H₂⁺ at a bond length of 1 in a spheroidal cavity and in an electric field: a lower bound from the local energy, built term by term

An electron moves around two fixed nuclei on the z axis: A, of charge 1, at z = −0.5, and B, of charge 1, at z = 0.5. Its distances are a from A and b from B. An electric field of −0.6 is parallel to z. A hard wall confines it to a + b ≤ 4. E is the ground-state energy. In atomic units, without the constant Coulomb energy between A and B,
  H = −∇²/2 + V, with V = −1/a − 1/b − 3z/5.
A large variational calculation gives E ≈ −1.31585 (computed). The task is to prove a lower bound without a basis set.

The configurations are |a − b| ≤ 1 ≤ a + b ≤ 4. Let c = (a² + b² − 1)/(2ab), the cosine of the angle between the directions to A and B. Also z = (a² − b²)/2. The lowest state is unique and has no nodes, so it is a function of a and b. With Δ = ∇²,
  |∇a|² = 1, |∇b|² = 1, ∇a·∇b = c, Δa = 2/a, Δb = 2/b.

The local energy of φ = exp(−S) is
  W = Hφ/φ = V + ΔS/2 − |∇S|²/2.
For any state ψ of this form, integration by parts gives ⟨ψ|H − W|ψ⟩ = ∫|∇ψ − ψ∇φ/φ|²/2 ≥ 0, so E ≥ inf W (Barta's inequality). Here S must be finite inside the region. It may have cusps, but no kink across a surface, which would add a delta function to W. W is concave in the coefficients of S, so optimizing them is a convex problem with one constraint for each configuration, and only a few constraints are active. Adding a multiple of f to S changes W at the rate Δf/2 − ∇S·∇f. It can raise the best bound by at most its coefficient times the sum of these rates, weighted by the active constraints' Lagrange multipliers. Limits are for ε → 0⁺. Where W diverges, the constraint is that its leading coefficient is not negative, and the rates are those of that coefficient. The rates use the printed coefficients. Multipliers and optimized values are only computed. The multipliers add up to 1, apart from those where W diverges, and negligible ones are left out. “Proved” means that W ≥ the bound, with its denominators cleared, was verified rigorously for all configurations by Bernstein subdivision. Proved bounds are rounded down, and the gaps and their percentages come from the bounds and E as printed.

Start with S = αa + βb + γ ln(4 − a − b), for which
  W = (α − 1)/a + (β − 1)/b − 3z/5 − γ/(a(4 − a − b)) − γ/(b(4 − a − b)) − γ/(4 − a − b)² − γc/(4 − a − b)² − (α − γ/(4 − a − b))²/2 − (β − γ/(4 − a − b))²/2 − c(α − γ/(4 − a − b))(β − γ/(4 − a − b)).
With γ = −0.2, β = 0.94 and α = 0.94, E ≥ −2.91 is proved, which leaves a gap of 1.6 to the computed E.
At the optimum, the active constraints are:
  (1) a = 2.07, b = 1.07 (on the axis, on the side of B): multiplier 1
  (2) a = ε, b = 1 + ε (at A): εW → α − γ/3 − 1, multiplier 1.9
  (3) a = 1 + ε, b = ε (at B): εW → β − γ/3 − 1, multiplier 1.4
Constraint (1) lies on a = 1 + b, where
  W = (β − 1)/b − 3(1 + 2b)/10 + (α − 1)/(1 + b) − γ/((1 + b)(3 − 2b)) − γ/(b(3 − 2b)) − 2γ/(3 − 2b)² − (α + β − 2γ/(3 − 2b))²/2.

Each new term comes from a scan of simple ones, with constants sized from the variational wave function. Every candidate in turn is added, with all the coefficients roughly optimized, and one is picked by how much of the gap it closes, with a penalty for a long Δf. The other candidates shown are sampled afterwards, favouring those that gain, but leaving out any that beat it or nearly tie. Pairs of the candidates shown are tried too, though some may be skipped. A pair is kept only if it looks clearly better than those tried that include the term picked and have no tiny coefficient. The search also tries dropping a term that it added earlier, or changing any constant in it. These tries are reported only when they are adopted.

Round 1. About 50 candidates are tried for a term δf, including these:
  f = b²/(3 + b), Δf = 6/(3 + b) − 6b/(3 + b)² + 2b²/(3 + b)³.
  f = b²/(3 + b²), Δf = −6(b² − 9)/(3 + b²)³.
  f = ln(a + b), Δf = 2/(a(a + b)) + 2/(b(a + b)) − 2(1 + c)/(a + b)².
  f = ln(5 + a²), Δf = 6/(5 + a²) − 4a²/(5 + a²)².
  f = ln(3 − a + b), Δf = −2/(a(3 − a + b)) + 2/(b(3 − a + b)) + 2(c − 1)/(3 − a + b)².
With all the coefficients optimized again:
  f | rates at (1), (2), (3) | weighted sum | best δ | bound
  b²/(3 + b) | −0.51, 0, 0 | −0.51 | −0.93 | −2.61
  b²/(3 + b²) | −0.55, 0, 0 | −0.55 | −0.70 | −2.61
  ln(a + b) | −1.2, 1, 1 | 2.1 | 0.47 | −2.40
  ln(5 + a²) | −0.82, 0, 0 | −0.82 | −2.3 | −1.65
  ln(3 − a + b) | 0.23, −0.25, 0.5 | 0.46 | 3.6 | −1.88
Keep ln(5 + a²), so that S = αa + βb + γ ln(4 − a − b) + δ ln(5 + a²).
With δ = −2.3, γ = −0.97, β = 0.684 and α = 0.94, E ≥ −1.66 is proved, which leaves a gap of 0.34.
At the optimum, the active constraints are:
  (1) a = 0.34, b = 1.34 (on the axis, on the side of A): multiplier 0.66
  (2) a = 1.14, b = 0.14 (on the axis, on the side of B): multiplier 0.23
  (3) a = 2.19, b = 1.19 (on the axis, on the side of B): multiplier 0.11
Constraint (1) lies on a = b − 1, where
  W = (β − 1)/b + 3(2b − 1)/10 − γ/(b(5 − 2b)) − γ/((5 − 2b)(b − 1)) − 2γ/(5 − 2b)² + 3δ/(6 − 2b + b²) − 2δ(b − 1)²/(6 − 2b + b²)² + (α − 1)/(b − 1) − (α + β − 2γ/(5 − 2b) + 2δ(b − 1)/(6 − 2b + b²))²/2.

Round 2. About 45 candidates are tried for a term ηf, including these:
  f = ln(0.5 + a + b), Δf = 2/(a(0.5 + a + b)) + 2/(b(0.5 + a + b)) − 2(1 + c)/(0.5 + a + b)².
  f = (a − b)², Δf = 12 − 4a/b − 4b/a − 4c.
  f = a²/(1 + a²), Δf = −2(a² − 3)/(1 + a²)³.
  f = ln(a² + b²), Δf = 4(1 + a² + b²)/(a² + b²)².
  f = ln(0.5 + a²), Δf = 6/(0.5 + a²) − 4a²/(0.5 + a²)².
  f = (a − b)³, Δf = −6a²/b + 30a + 6b²/a − 30b − 12ac + 12bc.
  f = (a + b)², Δf = 12 + 4a/b + 4b/a + 4c.
With all the coefficients optimized again:
  f | rates at (1), (2), (3) | weighted sum | best η | bound
  ln(0.5 + a + b) | −0.71, 2.2, −1.7 | −0.15 | −0.046 | −1.65
  (a − b)² | −4.4, −13, −0.77 | −6.0 | −0.052 | −1.49
  a²/(1 + a²) | 0.90, −0.51, −0.49 | 0.42 | 0.34 | −1.55
  ln(a² + b²) | −2.2, −0.25, −3.7 | −1.9 | −0.069 | −1.53
  ln(0.5 + a²) | 1.9, −1.0, −2.9 | 0.71 | 0.21 | −1.56
  (a − b)³ | 6.58, −18.8, −1.15 | −0.11 | no gain (meaning under about 1% of what is left to gain)
  (a + b)² | 1.9, 17, −38 | 0.98 | no gain
Keep (a − b)², so that S = αa + βb + γ ln(4 − a − b) + δ ln(5 + a²) + η(a − b)².
With η = −0.05, δ = −2, γ = −0.98, β = 0.68 and α = 0.76, E ≥ −1.502 is proved, which leaves a gap of 0.19.
At the optimum, the active constraints are:
  (1) a = 0.95, b = 0.5 (on the side of B): multiplier 0.67
  (2) a = 2.1, b = 1.1 (on the axis, on the side of B): multiplier 0.2
  (3) a = 0.28, b = 1.28 (on the axis, on the side of A): multiplier 0.13

Round 3. About 45 candidates are tried for a term ζf, including these:
  f = ab, Δf = 2a/b + 2b/a + 2c.
  f = (a − b)³.
  f = (a − b)²/(0.3 + (a − b)²), Δf = 60(3 − 39a² + 78ab − 39b² + 10a⁴ − 40a³b + 60a²b² − 40ab³ + 10b⁴)/(ab(3 + 10a² − 20ab + 10b²)³).
  f = b²/(1 + b), Δf = 6/(1 + b) − 6b/(1 + b)² + 2b²/(1 + b)³.
  f = ln(2 − a + b), Δf = −2/(a(2 − a + b)) + 2/(b(2 − a + b)) + 2(c − 1)/(2 − a + b)².
With all the coefficients optimized again:
  f | rates at (1), (2), (3) | weighted sum | best ζ | bound
  ab | 1.15, −6.16, 2.63 | −0.12 | no gain
  (a − b)³ | 2.0, −1.3, 8.4 | 2.2 | 0.018 | −1.458
  (a − b)²/(0.3 + (a − b)²) | −1.6, −0.15, −0.99 | −1.2 | −0.0057 | −1.488
  b²/(1 + b) | 0.75, −1.5, −0.92 | 0.083 | 0.23 | −1.476
  ln(2 − a + b) | −0.092, 0.43, −0.93 | −0.097 | −0.26 | −1.474
Keep (a − b)³, so that S = αa + βb + γ ln(4 − a − b) + δ ln(5 + a²) + η(a − b)² + ζ(a − b)³.
With ζ = 0.018, η = −0.04, δ = −2, γ = −0.99, β = 0.68 and α = 0.72, E ≥ −1.464 is proved, which leaves a gap of 0.15.

So far, S = 0.72a + 0.68b − 0.99 ln(4 − a − b) − 2 ln(5 + a²) − 0.04(a − b)² + 0.018(a − b)³
gives E ≥ −1.464. The gap is 9.3% of the first one. Optimized, all the terms give −1.458, and leaving out one that was added earlier would give:
  without ln(5 + a²): −1.83
  without (a − b)²: −1.65

The search went further. Those steps are left out, as each gained little or was not proved, but they did lead to a better bound. The best one proved is E ≥ −1.449, which leaves a gap of 0.13, and comes from
  S = 0.55a + 0.71b − 0.99 ln(4 − a − b) − 2.3 ln(5 + a²) − 0.06(a − b)² + 0.02(a − b)³ + a²/(5 + a²).